Density-matrix conditions for a complete bipartite graph of 2 and 4 sites in the Hubbard model

The six sites have one orbital each, and the eight bonds are 2–3, 1–3, 1–4, 1–5, 1–6, 2–4, 2–5 and 2–6. The Hamiltonian is H = −t Σ hᵢⱼ + Σ εᵢnᵢ + U Σ nᵢ↑nᵢ↓, where hᵢⱼ = Σσ (c†ᵢσ cⱼσ + h.c.) hops along a bond. Here t = 1 and U = 2, so energies are in units of t. The site energy εᵢ is 1 on sites 3, 4, 5 and 6, and 0 elsewhere.

We bound E₀, the lowest energy of this finite lattice model with four electrons and any spin, by minimizing ⟨H⟩ under conditions that every two-electron density matrix obeys. The dual solutions are verified in interval arithmetic.

Bounds are rounded outwards (lower ones down, upper ones up). Gaps, gains and their percentages come from the printed numbers.

The one-electron levels are −2.372, 0, 1 (three times) and 3.372, so four free electrons close a shell below a gap of 1.000. The best determinant found, which breaks spin symmetry with |n↑ − n↓| up to 0.83, gives E₀ ≤ −2.6387 and a numerical eigenvector of spin 0 over 225 determinants gives E₀ ≤ −2.7439, a correlation energy of 0.1052.

Averaged over spin rotations and the 48 permutations of the sites that preserve H, the one- and two-electron density matrices have 40 distinct entries, which fix ⟨H⟩ and are tied by ⟨Σnᵢ⟩ = 4 and ⟨c†c(Σnᵢ − 4)⟩ = 0. Condition D asks for ⟨A†A⟩ ≥ 0 for every combination A of products cc, which gives blocks of 21 singlet and 15 triplet pairs. Alone, it lets all 6 electron pairs take the ground state of two electrons with the one-body terms divided by 3. That energy is at least −1.3564 for a singlet and −0.7908 for a triplet, so E₀ ≥ 6×(−1.3564) = −8.1384. This puts 3.77 electrons in one orbital.

Q does the same for c†c†, and G for c†c less a constant, with 36 charge and 36 spin operators. T1 and T2 ask for ⟨A†A + AA†⟩ ≥ 0 with A made of ccc or of c†cc, in which three-electron terms cancel; T2 has 216 spin-½ and 90 spin-3/2 operators. Symmetry splits the blocks further.

conditions | largest block | seconds | E₀ ≥ | gap/correlation energy
DQ | 7 | 0.04 | −3.008 | 251%
DG | 8 | 0.05 | −2.8180 | 70%
DQG | 8 | 0.06 | −2.8093 | 62%
DQG + T1 | 12 | 0.09 | −2.8074 | 60%
DQG + T2 terms within a bond | 8 | 0.08 | −2.8093 | 62%
DQG + T2 terms on any two sites | 20 | 0.1 | −2.8091 | 62%
DQG + T1 + T2 | 38 | 0.3 | −2.7797 | 34%

The optima found violate the missing conditions by these lowest eigenvalues, for A with a unit vector of coefficients over distinct products of spin orbitals.

optimum | Q (singlet, triplet) | G (charge, spin) | T1 (spin ½, 3/2) | T2 (spin ½, 3/2)
D | −0.97, −0.97 | −0.54, −3.8 | −0.98, −0.98 | −3.8, −3.8
DQ | imposed | −0.060, −0.051 | −0.033, −0.016 | −0.094, −0.090
DG | −0.031, ≥ 0 | imposed | −0.034, ≥ 0 | −0.059, −0.0095
DQG | imposed | imposed | −0.0035, ≥ 0 | −0.011, −0.010
DQG + T1 | imposed | imposed | imposed | −0.0083, −0.010

A most violated T2 operator at the DQG optimum has 2%, 57% and 41% of its weight on one, two and three sites. Of the 0.0296 that T1 and T2 gain together, T1 alone brings 6% and T2 within bonds 0%. Taking one block out of DQG lowers its unrounded bound by 0.495 for D's singlets, 0.133 for G's spin block, 0.050 for G's charge block, 0.012 for D's triplets and 0.009 for Q's singlets, and by under 0.001 for Q's triplets. Some of the uncertified optimal moments compare with the symmetry-averaged trial state's as follows.

moment | DQ | DQG | all five | trial state
⟨n₁⟩ | 1.000 | 1.023 | 1.020 | 1.026
⟨n₃⟩ | 0.500 | 0.488 | 0.490 | 0.487
⟨n₁↑n₁↓⟩ | 0.111 | 0.153 | 0.158 | 0.160
⟨n₃↑n₃↓⟩ | 0.003 | 0.013 | 0.015 | 0.021
⟨h₁₃⟩ | 0.685 | 0.685 | 0.687 | 0.688
⟨S₁·S₃⟩ | −0.121 | −0.146 | −0.155 | −0.162
natural occupation 1 | 1.969 | 1.961 | 1.965 | 1.968
natural occupation 2 | 0.976 | 1.010 | 0.998 | 1.000
natural occupation 3 | 0.342 | 0.336 | 0.339 | 0.338
natural occupation 4 | 0.342 | 0.336 | 0.339 | 0.338

As U varies, the first three rungs give these lower bounds.

U | best determinant | trial spin | E₀ ≤ | DQ | DG | DQG | last gap/correlation energy
−4 | −10.6467 | 0 | −10.7151 | −23.185 | −10.733 | −10.7199 | 7.0%
1 | −3.48100 | 0 | −3.49878 | −3.535 | −3.50390 | −3.49921 | 2.4%
2 | −2.6387 | 0 | −2.7439 | −3.008 | −2.8180 | −2.8093 | 62%
4 | −1.761 | 0 | −2.080 | −2.683 | −2.305 | −2.287 | 65%
8 | −0.707 | 0 | −1.422 | −2.493 | −1.967 | −1.918 | 69%
16 | −0.372 | 0 | −1.157 | −2.393 | −1.823 | −1.749 | 75%